Order of two Bloch levels at k = (1/2, 1/2, 0) in a base-centred orthorhombic lattice with space group Cmcm

A particle in the infinite continuum has H = −∇² + V, with

V = −0.4 C₁ − 0.2 C₂
C₁ = cos x cos y
C₂ = cos x sin y sin z

The coordinates are the phases bᵢ·r of the conventional cell's reciprocal basis, so ∇² = ∂x² + 0.75∂y² + 1.25∂z², with energies in units of ħ²b₁²/2m. Reciprocal vectors G = (h, j, l) have integer entries with h + j even, and |G|² = h² + 0.75j² + 1.25l².

At Bloch vector k = (1/2, 1/2, 0), sector A is even under (x, y, z) → (−x, −y, −z) and (x, y, −z + π). Sector B is even under (x, y, −z + π), and odd under (−x, −y, −z). Bound their lowest levels, E_A and E_B, and Δ = E_B − E_A.

Bounds are rounded outwards (lower ones down, upper ones up). Percentages and bounds on Δ come from the printed numbers.

Term by term V ≥ −(0.4×1 + 0.2×1) = −0.6, and subdividing the cell proves V ≥ v = −0.448.

Sector A has symmetrized waves of kinetic energy 0.4375, 1.6875, 1.9375, …, of which twelve are needed.

function | kinetic energy t | mean square
f₁ = cos(x/2 + y/2) | 0.4375 | 1/2
f₂ = sin(x/2 + y/2) sin z | 1.6875 | 1/4
f₃ = cos(x/2 − 3y/2) | 1.9375 | 1/2
f₄ = cos(3x/2 − y/2) | 2.4375 | 1/2
f₅ = sin(x/2 − 3y/2) sin z | 3.1875 | 1/4
f₆ = sin(3x/2 − y/2) sin z | 3.6875 | 1/4
f₇ = cos(3x/2 + 3y/2) | 3.9375 | 1/2
f₈ = cos(x/2 + 5y/2) | 4.9375 | 1/2
f₉ = sin(3x/2 + 3y/2) sin z | 5.1875 | 1/4
f₁₀ = sin(x/2 + 5y/2) sin z | 6.1875 | 1/4
f₁₁ = cos(3x/2 − 5y/2) | 6.9375 | 1/2
f₁₂ = sin(3x/2 − 5y/2) sin z | 8.1875 | 1/4

C₁f₁ = (1/4) f₁ + (1/4) f₃ + (1/4) f₄ + (1/4) f₇
C₂f₁ = (1/4) f₂ − (1/4) f₅ − (1/4) f₆ + (1/4) f₉
Vf₁ = −0.1 f₁ − 0.05 f₂ − 0.1 f₃ − 0.1 f₄ + 0.05 f₅ + 0.05 f₆ − 0.1 f₇ − 0.05 f₉
C₁f₃ = (1/4) f₁ + (1/4) f₄ + (1/4) f₈ + (1/4) f₁₁
C₂f₃ = −(1/4) f₂ + (1/4) f₆ + (1/4) f₁₀ − (1/4) f₁₂
Vf₃ = −0.1 f₁ + 0.05 f₂ − 0.1 f₄ − 0.05 f₆ − 0.1 f₈ − 0.05 f₁₀ − 0.1 f₁₁ + 0.05 f₁₂

So f₁ has energy θ = 0.4375 − 0.1 = 0.3375, and squared couplings (after normalization) w₂ = 0.05²/2 = 0.00125, w₃ = 0.1² = 0.01, w₄ = 0.1² = 0.01, w₅ = 0.05²/2 = 0.00125, w₆ = 0.05²/2 = 0.00125, w₇ = 0.1² = 0.01 and w₉ = 0.05²/2 = 0.00125. Orthogonal to f₁ and f₃, H ≥ t + v ≥ 1.6875 − 0.448 = 1.2395. So E = 0.319 is a lower bound if the Schur complement of H − E on f₁ and f₃ is nonnegative. Each other function lowers that by at most the product of its couplings over t + v − E, which leaves 1/2 × [[a, b], [b, c]], with
a = 0.0185 − 0.00125/0.9205 − 0.01/1.6705 − 0.00125/2.4205 − 0.00125/2.9205 − 0.01/3.1705 − 0.00125/4.4205 ≥ 0.00677
c = 1.6185 − 0.00125/0.9205 − 0.01/1.6705 − 0.00125/2.9205 − 0.01/4.1705 − 0.00125/5.4205 − 0.01/6.1705 − 0.00125/7.4205 ≥ 1.60631
|b| = |−0.1 + 0.00125/0.9205 − 0.01/1.6705 + 0.00125/2.9205| ≤ 0.10421
As a > 0 and ac ≥ b², E_A ≥ 0.319. From above, f₁ + u f₃ has energy (0.3375 − 0.2 u + 1.9375 u²)/(1 + u²), and u = 0.062 gives E_A ≤ 0.3313.

Sector B starts at t = 0.4375, 1.6875, 1.9375, …, of which twelve are needed.

function | t | mean square
g₁ = sin(x/2 + y/2) | 0.4375 | 1/2
g₂ = cos(x/2 + y/2) sin z | 1.6875 | 1/4
g₃ = sin(x/2 − 3y/2) | 1.9375 | 1/2
g₄ = sin(3x/2 − y/2) | 2.4375 | 1/2
g₅ = cos(x/2 − 3y/2) sin z | 3.1875 | 1/4
g₆ = cos(3x/2 − y/2) sin z | 3.6875 | 1/4
g₇ = sin(3x/2 + 3y/2) | 3.9375 | 1/2
g₈ = sin(x/2 + 5y/2) | 4.9375 | 1/2
g₉ = cos(3x/2 + 3y/2) sin z | 5.1875 | 1/4
g₁₀ = cos(x/2 + 5y/2) sin z | 6.1875 | 1/4
g₁₁ = sin(3x/2 − 5y/2) | 6.9375 | 1/2
g₁₂ = cos(3x/2 − 5y/2) sin z | 8.1875 | 1/4

C₁g₁ = −(1/4) g₁ − (1/4) g₃ + (1/4) g₄ + (1/4) g₇
C₂g₁ = (1/4) g₂ − (1/4) g₅ + (1/4) g₆ − (1/4) g₉
Vg₁ = 0.1 g₁ − 0.05 g₂ + 0.1 g₃ − 0.1 g₄ + 0.05 g₅ − 0.05 g₆ − 0.1 g₇ + 0.05 g₉
C₁g₃ = −(1/4) g₁ + (1/4) g₄ − (1/4) g₈ + (1/4) g₁₁
C₂g₃ = −(1/4) g₂ − (1/4) g₆ + (1/4) g₁₀ + (1/4) g₁₂
Vg₃ = 0.1 g₁ + 0.05 g₂ − 0.1 g₄ + 0.05 g₆ + 0.1 g₈ − 0.05 g₁₀ − 0.1 g₁₁ − 0.05 g₁₂

Here θ = 0.4375 + 0.1 = 0.5375, and w₂ = 0.05²/2 = 0.00125, w₃ = 0.1² = 0.01, w₄ = 0.1² = 0.01, w₅ = 0.05²/2 = 0.00125, w₆ = 0.05²/2 = 0.00125, w₇ = 0.1² = 0.01 and w₉ = 0.05²/2 = 0.00125. Keeping g₁ and g₃, with E = 0.5178 below 1.6875 − 0.448:
a = 0.0197 − 0.00125/0.7217 − 0.01/1.4717 − 0.00125/2.2217 − 0.00125/2.7217 − 0.01/2.9717 − 0.00125/4.2217 ≥ 0.00649
c = 1.4197 − 0.00125/0.7217 − 0.01/1.4717 − 0.00125/2.7217 − 0.01/3.9717 − 0.00125/5.2217 − 0.01/5.9717 − 0.00125/7.2217 ≥ 1.4061
|b| = |0.1 + 0.00125/0.7217 − 0.01/1.4717 + 0.00125/2.7217| ≤ 0.0954
As a > 0 and ac ≥ b², E_B ≥ 0.5178. From above, g₁ + u g₃ has energy (0.5375 + 0.2 u + 1.9375 u²)/(1 + u²), and u = −0.071 gives E_B ≤ 0.5304.

So far 0.1865 ≤ Δ ≤ 0.2114, which already puts A lower. Now let P project on a sector's n functions of least kinetic energy, listed above or not. Ritz's upper bound ignores the rest. Schur's lower bound keeps the couplings to them, but lowers V to −0.448 among them. Aronszajn's lowers W = V + 0.448 ≥ 0 to WP(PWP)⁻¹PW, and also bounds the second level, which Temple's inequality needs.

sector | n | Ritz (upper) | Schur | Aronszajn | Temple | (upper − best lower)/splitting | time
A | 1 | 0.338 | 0.317 | 0.318 | 0.298 | 10% | 5 ms
A | 3 | 0.331 | 0.319 | 0.319 | 0.312 | 6.0% | 5 ms
A | 7 | 0.32157 | 0.32120 | 0.32120 | 0.32041 | 0.19% | 6 ms
A | 16 | 0.3212399 | 0.3212328 | 0.3212329 | 0.3212020 | 0.0035% | 7 ms
A | 36 | 0.32123320 | 0.32123319 | 0.32123319 | 0.32123314 | 5.0×10⁻⁶% | 9 ms
B | 1 | 0.538 | 0.514 | 0.515 | 0.487 | 12% | 5 ms
B | 3 | 0.530 | 0.518 | 0.518 | 0.507 | 6.0% | 5 ms
B | 7 | 0.52086 | 0.52055 | 0.52056 | 0.51963 | 0.15% | 6 ms
B | 16 | 0.5205925 | 0.5205858 | 0.5205859 | 0.5205437 | 0.0033% | 6 ms
B | 36 | 0.52058630 | 0.52058629 | 0.52058629 | 0.52058624 | 5.0×10⁻⁶% | 9 ms

Hence 0.19935309 ≤ Δ ≤ 0.19935311, and A is lower. Among all the levels at this k (uncertified), E_A is band 1 and E_B is band 2.

First-order perturbation theory gives Δ = 0.2. Second order gives 0.3375 − 0.00125/1.25 − 0.01/1.5 − 0.01/2 − 0.00125/2.75 − 0.00125/3.25 − 0.01/3.5 − 0.00125/4.75 ≈ 0.32087 for A, which is provably too low, by about 0.18% of |Δ|. For B it gives 0.5375 − 0.00125/1.25 − 0.01/1.5 − 0.01/2 − 0.00125/2.75 − 0.00125/3.25 − 0.01/3.5 − 0.00125/4.75 ≈ 0.52087, which is provably too high, by about 0.14% of |Δ|.

Against E_A ≈ 0.3212332, at n = 7 the Ritz value, 0.3215677, is 0.0003345 too high and the Schur bound, 0.3212014, is 0.0000318 too low. The omitted part of the state has mean kinetic energy 5.3 and mean potential −0.03 (uncertified), where the bound assumes −0.448. Giving every omitted function the least of their kinetic energies, 4.9375, makes the Schur bound 0.3211680, which multiplies its error by 2.1. Using the floor −0.6 instead makes the Schur bound 0.3211886, which multiplies its error by 1.4.